Where are the electrons of Md⁴⁰⁺?

The mendelevium ion Md⁴⁰⁺ has 61 electrons and a fixed nucleus, with H = Σᵢ(−½∇ᵢ² − 101/rᵢ) + W (continuum, nonrelativistic, atomic units), where W sums 1/rᵢⱼ over 1830 pairs. Let n count the electrons within R of the nucleus. Bound ⟨n⟩ in an exact ground state, of energy E, for R = 0.02, 0.067, 0.17, 0.31 and 0.58 bohr.

Bounds are rounded outwards (lower ones down, upper ones up). The gap and percentages come from the printed numbers.

The Hartree–Fock determinant [Kr] 4d¹⁰ 4f¹⁴ 5s ²S gives E ≤ −31223. So for any number t, a lower bound L on H + tn gives, in the ground state, t⟨n⟩ ≥ L − E ≥ L + 31223. Smearing the 61 electrons to Gaussians of width s lowers their repulsion, and their difference from a screening charge (charges q shaped like exp(−r²/a²)) has a positive Coulomb energy. Dropping that square gives Onsager's inequality W ≥ Σᵢu(rᵢ) − D, with u(r) = maxₛ[Σq erf(r/√(a² + s²))/r − 1/(√(2π)s)] and D = ΣΣqq′/√(π(a² + a′²)). That leaves independent electrons, whose lowest levels we add up. At t = 0, (q, a) = (1.7, 0.014), (5.7, 0.041), (15.7, 0.1), (37.7, 0.26) gives D ≤ 8644.11 (the unrounded sum of self-energies near 82.4, 316, 983, 2181 and cross terms near 252, 298, 278, 934, 921, 2398). At a few radii, with one term for each Gaussian and the smeared electron's self-energy last, adding the terms as rounded:

r | best s | u(r) | screened charge 101 − ru
0.01 | 0.010 | 100 + 150 + 176 + 163 − 40 = 549 | 95.5
0.02 | 0.013 | 73 + 139 + 173 + 163 − 31 = 517 | 90.7
0.05 | 0.022 | 33.8 + 99.3 + 160.2 + 161.1 − 18.1 = 436.3 | 79.2
0.1 | 0.035 | 17.0 + 56.5 + 128.4 + 154.6 − 11.4 = 345.1 | 66.5
0.2 | 0.060 | 8.5 + 28.5 + 77.3 + 134.0 − 6.6 = 241.7 | 52.7
0.5 | 0.16 | 3.40 + 11.40 + 31.39 + 73.85 − 2.49 = 117.55 | 42.2
1 | 0.40 | 1.70 + 5.70 + 15.69 + 37.59 − 1.00 = 59.68 | 41.3

Lower bounds on the filled levels of −½∇² − 101/r + u are 1s² −4567.14, 2s² −856.21, 2p⁶ −834.83, 3s² −262.25, 3p⁶ −251.15, 3d¹⁰ −229.88, 4s² −105.49, 4p⁶ −100.08, 4d¹⁰ −89.83, 4f¹⁴ −75.61, 5s −55.97, so E ≥ −23010.15 − 8644.11 ≥ −31655. That gap, 432 or 1.4% of the upper bound's size, gets divided by t, so t can't be small, while a large t distorts the atom.

The term tn is a barrier of radius R for t > 0, which bounds the count from below, and a well for t < 0, which bounds it from above. The screening is refitted each time. The table has the best t tried from a round series, and, if that gives information, a smaller and a larger one.

R | t | L | count
0.02 | 1000 | −29715 | ≥ 1.5
0.02 | 2000 | −27965 | ≥ 1.6
0.02 | 5000 | −24129 | ≥ 1.4
0.02 | −1000 | −33804 | ≤ 2.6
0.02 | −2000 | −36201 | ≤ 2.5
0.02 | −5000 | −45679 | ≤ 2.9
0.067 | 200 | −29731 | ≥ 7.4
0.067 | 500 | −27191 | ≥ 8.0
0.067 | 1000 | −24125 | ≥ 7.0
0.067 | −150 | −33226 | ≤ 13.4
0.067 | −300 | −34920 | ≤ 12.4
0.067 | −700 | −40162 | ≤ 12.8
0.17 | 70 | −29790 | ≥ 20.4
0.17 | 150 | −27868 | ≥ 22.3
0.17 | 300 | −25096 | ≥ 20.4
0.17 | −70 | −33700 | ≤ 35.4
0.17 | −150 | −36317 | ≤ 34.0
0.17 | −300 | −42029 | ≤ 36.1
0.31 | 30 | −30332 | ≥ 29.7
0.31 | 70 | −28812 | ≥ 34.4
0.31 | 150 | −26267 | ≥ 33.0
0.31 | −50 | −34155 | ≤ 58.7
0.31 | −100 | −36869 | ≤ 56.5
0.31 | −200 | −42628 | ≤ 57.1
0.58 | 20 | −30457 | ≥ 38.3
0.58 | 50 | −28751 | ≥ 49.4
0.58 | 100 | −26542 | ≥ 46.8
0.58 | −1000 | −92593 | ≤ 61.4 (no information)

For the barrier of height 150 and radius 0.17, (q, a) = (1.8, 0.015), (6.9, 0.045), (11.6, 0.12), (40.5, 0.29) gives D ≤ 7453.84 and, per electron, the lower bounds 1s² −4470.24, 2s² −748.89, 2p⁶ −729.59, 3s² −205.87, 3p⁶ −188.11, 3d¹⁰ −151.13, 4s² −92.98, 4p⁶ −87.12, 4d¹⁰ −76.91, 4f¹⁴ −72.60, 5s −51.67, so H + tn ≥ −20413.35 − 7453.84 ≥ −27868. Hence ⟨n⟩ ≥ (−27868 + 31223)/150 ≥ 22.3. Keeping the screening of t = 0 would give only 21.5.

For the well of depth 150 and radius 0.17, (q, a) = (1.6, 0.014), (5.3, 0.038), (26.3, 0.11), (27.5, 0.24) gives D ≤ 10124.04 and, per electron, the lower bounds 1s² −4666.04, 2s² −961.31, 2p⁶ −938.34, 3s² −342.41, 3p⁶ −337.64, 3d¹⁰ −327.85, 4s² −111.09, 4p⁶ −105.09, 4f¹⁴ −103.91, 4d¹⁰ −95.31, 5s −58.10, so H + tn ≥ −26192.56 − 10124.04 ≥ −36317. Hence ⟨n⟩ ≤ (−36317 + 31223)/(−150) ≤ 34.0. Keeping the screening of t = 0 would give only 35.0.

Taking the best rows, and that the count lies between 0 and 61:

R | subshells with ⟨r⟩ < R | determinant's count | certified count | enclosed charge 101 − ⟨n⟩
0.02 | 1s | 2.0 | 1.6 to 2.5 | 98.5 to 99.4
0.067 | 1s 2s 2p | 10.0 | 8.0 to 12.4 | 88.6 to 93.0
0.17 | 1s 2s 2p 3s 3p 3d | 27.5 | 22.3 to 34.0 | 67.0 to 78.7
0.31 | 1s 2s 2p 3s 3p 3d 4d 4f | 46.0 | 34.4 to 56.5 | 44.5 to 66.6
0.58 | 1s 2s 2p 3s 3p 3d 4s 4p 4d 4f 5s | 60.0 | 49.4 to 61.0 | 40.0 to 51.6

The intervals span 45%, 44%, 43%, 48% and 19% of the determinant's counts. On average at most 11.6 electrons lie beyond 0.58 bohr.